Mean-field theory and entanglement in the transverse-field Ising model on a square

Each site has a spin ½ with Pauli matrices X, Y, Z, and a string is a product of these. Is the lowest energy of a product of single-site states also a lower bound on the lowest eigenvalue E₀?
  (a) H = −Z₁Z₂ − 2Z₁Z₄ − 2Z₂Z₃ − Z₃Z₄ − 3X₁ − 2X₂ − 3X₃ − 2X₄
  (b) H = −Z₁Z₂ − Z₁Z₄ − Z₂Z₃ − Z₃Z₄ − 3X₁ − 3X₂ − 3X₃ − 3X₄
  (c) H = −Z₁Z₂ − Z₁Z₄ − Z₂Z₃ − Z₃Z₄ − 2X₁ − 2X₂ − 2X₃ − 2X₄

Bounds are rounded outwards (lower ones down, upper ones up). Percentages come from the rounded numbers as printed.

(a) Such a product, with Bloch vectors (xᵢ, yᵢ, zᵢ), has the energy E = −z₁z₂ − 2z₁z₄ − 2z₂z₃ − z₃z₄ − 3x₁ − 2x₂ − 3x₃ − 2x₄. Each vector has length at most 1, so with one Lagrange multiplier for each site,
  L = 4(x₁² + z₁²) + 3(x₂² + z₂²) + 4(x₃² + z₃²) + 3(x₄² + z₄²) ≤ 14,
and completing the squares gives
  2E + L + 43/6 = (1/3)(3x₂ − 2)² + (1/3)(3x₄ − 2)² + (1/4)(4x₁ − 3)² + (1/4)(4x₃ − 3)² + (1/3)(−z₁ + 3z₂ − 2z₃)² + (1/3)(−2z₁ − z₃ + 3z₄)² + (1/21)(7z₁ − 4z₃)² + (11/7)z₃².
So every product of single-site states, and every mixture of them, has E ≥ −(14 + 43/6)/2 = −127/12 ≥ −10.5834.

Now allow entanglement, and take these blocks side by side (unnormalized, with Z = 1 on ↑):
  3|↑↑⟩ + 2|↑↓⟩ + 2|↓↑⟩ + 3|↓↓⟩ on sites 1 and 4, with ⟨X₁⟩ = ⟨X₄⟩ = 12/13, ⟨Z₁⟩ = ⟨Z₄⟩ = 0, ⟨Z₁Z₄⟩ = 5/13
  3|↑↑⟩ + 2|↑↓⟩ + 2|↓↑⟩ + 3|↓↓⟩ on sites 2 and 3, with ⟨X₂⟩ = ⟨X₃⟩ = 12/13, ⟨Z₂⟩ = ⟨Z₃⟩ = 0, ⟨Z₂Z₃⟩ = 5/13
A term's mean is the product of its parts' means in the blocks. This gives ⟨H⟩ = −2·(5/13) − 2·(5/13) − 3·(12/13) − 2·(12/13) − 3·(12/13) − 2·(12/13) = −140/13 ≤ −10.7692. That is 1.8% deeper than the bound on products. So mean-field theory gives no lower bound, and every ground state is entangled.

On any set of mutually anticommuting strings P, Σ⟨P⟩² ≤ 1, because the operator Σ⟨P⟩P has the mean Σ⟨P⟩² and squares to that same number. These inequalities can be added with weights. The weighted sets
  3 × {Z₁Z₂, X₁}
  4 × {Z₂Z₃, X₂}
  3 × {Z₂Z₃, X₃}
  3 × {Z₁Z₄, X₁}
  4 × {Z₁Z₄, X₄}
  3 × {Z₃Z₄, X₃}
add up to 3⟨Z₁Z₂⟩² + 7⟨Z₁Z₄⟩² + 7⟨Z₂Z₃⟩² + 3⟨Z₃Z₄⟩² + 6⟨X₁⟩² + 4⟨X₂⟩² + 6⟨X₃⟩² + 4⟨X₄⟩² ≤ 20. By Cauchy–Schwarz, with each squared coupling divided by its coefficient in that sum,
  ⟨H⟩² ≤ 20·(1/3 + 4/7 + 4/7 + 1/3 + 9/6 + 4/4 + 9/6 + 4/4) = 2860/21,
so all states have ⟨H⟩ ≥ −11.6701.

Hence −11.6701 ≤ E₀ ≤ −10.7692, a gap of 8.4% of the trial energy's depth below the spectrum's mean (at 0). Numerically (uncertified) E₀ ≈ −11.0723, so the lower bound has 66% of the slack.

(b) Here E = −z₁z₂ − z₁z₄ − z₂z₃ − z₃z₄ − 3x₁ − 3x₂ − 3x₃ − 3x₄. With
  L = 3(x₁² + z₁²) + 3(x₂² + z₂²) + 3(x₃² + z₃²) + 3(x₄² + z₄²) ≤ 12,
we have
  2E + L + 12 = 3(x₁ − 1)² + 3(x₂ − 1)² + 3(x₃ − 1)² + 3(x₄ − 1)² + (1/3)(3z₁ − z₂ − z₄)² + (1/3)(−z₂ + 3z₃ − z₄)² + (1/21)(7z₂ − 2z₄)² + (15/7)z₄².
So every product of single-site states has E ≥ −(12 + 12)/2 = −12.

Now allow entanglement, and take these blocks side by side:
  6|↑↑⟩ + 5|↑↓⟩ + 5|↓↑⟩ + 6|↓↓⟩ on sites 1 and 2, with ⟨X₁⟩ = ⟨X₂⟩ = 60/61, ⟨Z₁⟩ = ⟨Z₂⟩ = 0, ⟨Z₁Z₂⟩ = 11/61
  6|↑↑⟩ + 5|↑↓⟩ + 5|↓↑⟩ + 6|↓↓⟩ on sites 3 and 4, with ⟨X₃⟩ = ⟨X₄⟩ = 60/61, ⟨Z₃⟩ = ⟨Z₄⟩ = 0, ⟨Z₃Z₄⟩ = 11/61
This gives ⟨H⟩ = −11/61 − 11/61 − 3·(60/61) − 3·(60/61) − 3·(60/61) − 3·(60/61) = −742/61 ≤ −12.1639. That is 1.4% deeper than the bound on products, so the ground state is entangled.

The weighted sets
  1 × {Z₁Z₂, X₁}
  1 × {Z₂Z₃, X₂}
  1 × {Z₁Z₄, X₄}
  1 × {Z₃Z₄, X₃}
add up to ⟨Z₁Z₂⟩² + ⟨Z₁Z₄⟩² + ⟨Z₂Z₃⟩² + ⟨Z₃Z₄⟩² + ⟨X₁⟩² + ⟨X₂⟩² + ⟨X₃⟩² + ⟨X₄⟩² ≤ 4. By Cauchy–Schwarz,
  ⟨H⟩² ≤ 4·(1 + 1 + 1 + 1 + 9 + 9 + 9 + 9) = 160,
so all states have ⟨H⟩ ≥ −4√10 ≥ −12.6492.

Hence −12.6492 ≤ E₀ ≤ −12.1639, a gap of 4.0% of the trial energy's depth below the spectrum's mean (at 0). Numerically E₀ ≈ −12.3468, so the lower bound has 62% of the slack.

(c) Here E = −z₁z₂ − z₁z₄ − z₂z₃ − z₃z₄ − 2x₁ − 2x₂ − 2x₃ − 2x₄. With
  L = 2(x₁² + z₁²) + 2(x₂² + z₂²) + 2(x₃² + z₃²) + 2(x₄² + z₄²) ≤ 8,
we have
  2E + L + 8 = 2(x₁ − 1)² + 2(x₂ − 1)² + 2(x₃ − 1)² + 2(x₄ − 1)² + (1/2)(2z₁ − z₂ − z₄)² + (1/2)(−z₂ + 2z₃ − z₄)² + (z₂ − z₄)².
So every product of single-site states has E ≥ −(8 + 8)/2 = −8.

Now allow entanglement, and start from the state with X₁ = X₂ = X₃ = X₄ = 1. With c = cos θ and s = sin θ, U = exp(iθG/2) has U†PU = cP + i·sPG if P anticommutes with G. Apply U in turn for
  G = Z₂Y₃, c₁ = 24/25, s₁ = 7/25
  G = Z₃Y₄, c₂ = 24/25, s₂ = 7/25
  G = Y₁Z₄, c₃ = 24/25, s₃ = 7/25
  G = Z₁Y₂, c₄ = 24/25, s₄ = 7/25
Only products of the fixed strings have nonzero means in the starting state, so ⟨Z₁Z₂⟩ = s₁s₂s₃c₄ + c₁s₄ = 113232/390625, ⟨Z₁Z₄⟩ = s₃ = 7/25, ⟨Z₂Z₃⟩ = s₁c₄ + c₁s₂s₃s₄ = 113232/390625, ⟨Z₃Z₄⟩ = s₂ = 7/25, ⟨X₁⟩ = c₃c₄ = 576/625, ⟨X₂⟩ = c₁c₄ − s₁s₂s₃s₄ = 357599/390625, ⟨X₃⟩ = c₁c₂ = 576/625, ⟨X₄⟩ = c₂c₃ = 576/625. This gives ⟨H⟩ = −113232/390625 − 7/25 − 113232/390625 − 7/25 − 2·(576/625) − 2·(357599/390625) − 2·(576/625) − 2·(576/625) ≤ −8.5002. That is 6.3% deeper than the bound on products, so the ground state is entangled.

The weighted sets
  1 × {Z₁Z₂, X₁}
  1 × {Z₂Z₃, X₂}
  1 × {Z₁Z₄, X₄}
  1 × {Z₃Z₄, X₃}
add up to ⟨Z₁Z₂⟩² + ⟨Z₁Z₄⟩² + ⟨Z₂Z₃⟩² + ⟨Z₃Z₄⟩² + ⟨X₁⟩² + ⟨X₂⟩² + ⟨X₃⟩² + ⟨X₄⟩² ≤ 4. By Cauchy–Schwarz,
  ⟨H⟩² ≤ 4·(1 + 1 + 1 + 1 + 4 + 4 + 4 + 4) = 80,
so all states have ⟨H⟩ ≥ −4√5 ≥ −8.9443.

Hence −8.9443 ≤ E₀ ≤ −8.5002, a gap of 5.2% of the trial energy's depth below the spectrum's mean (at 0). Numerically E₀ ≈ −8.5431, so the lower bound has 90% of the slack.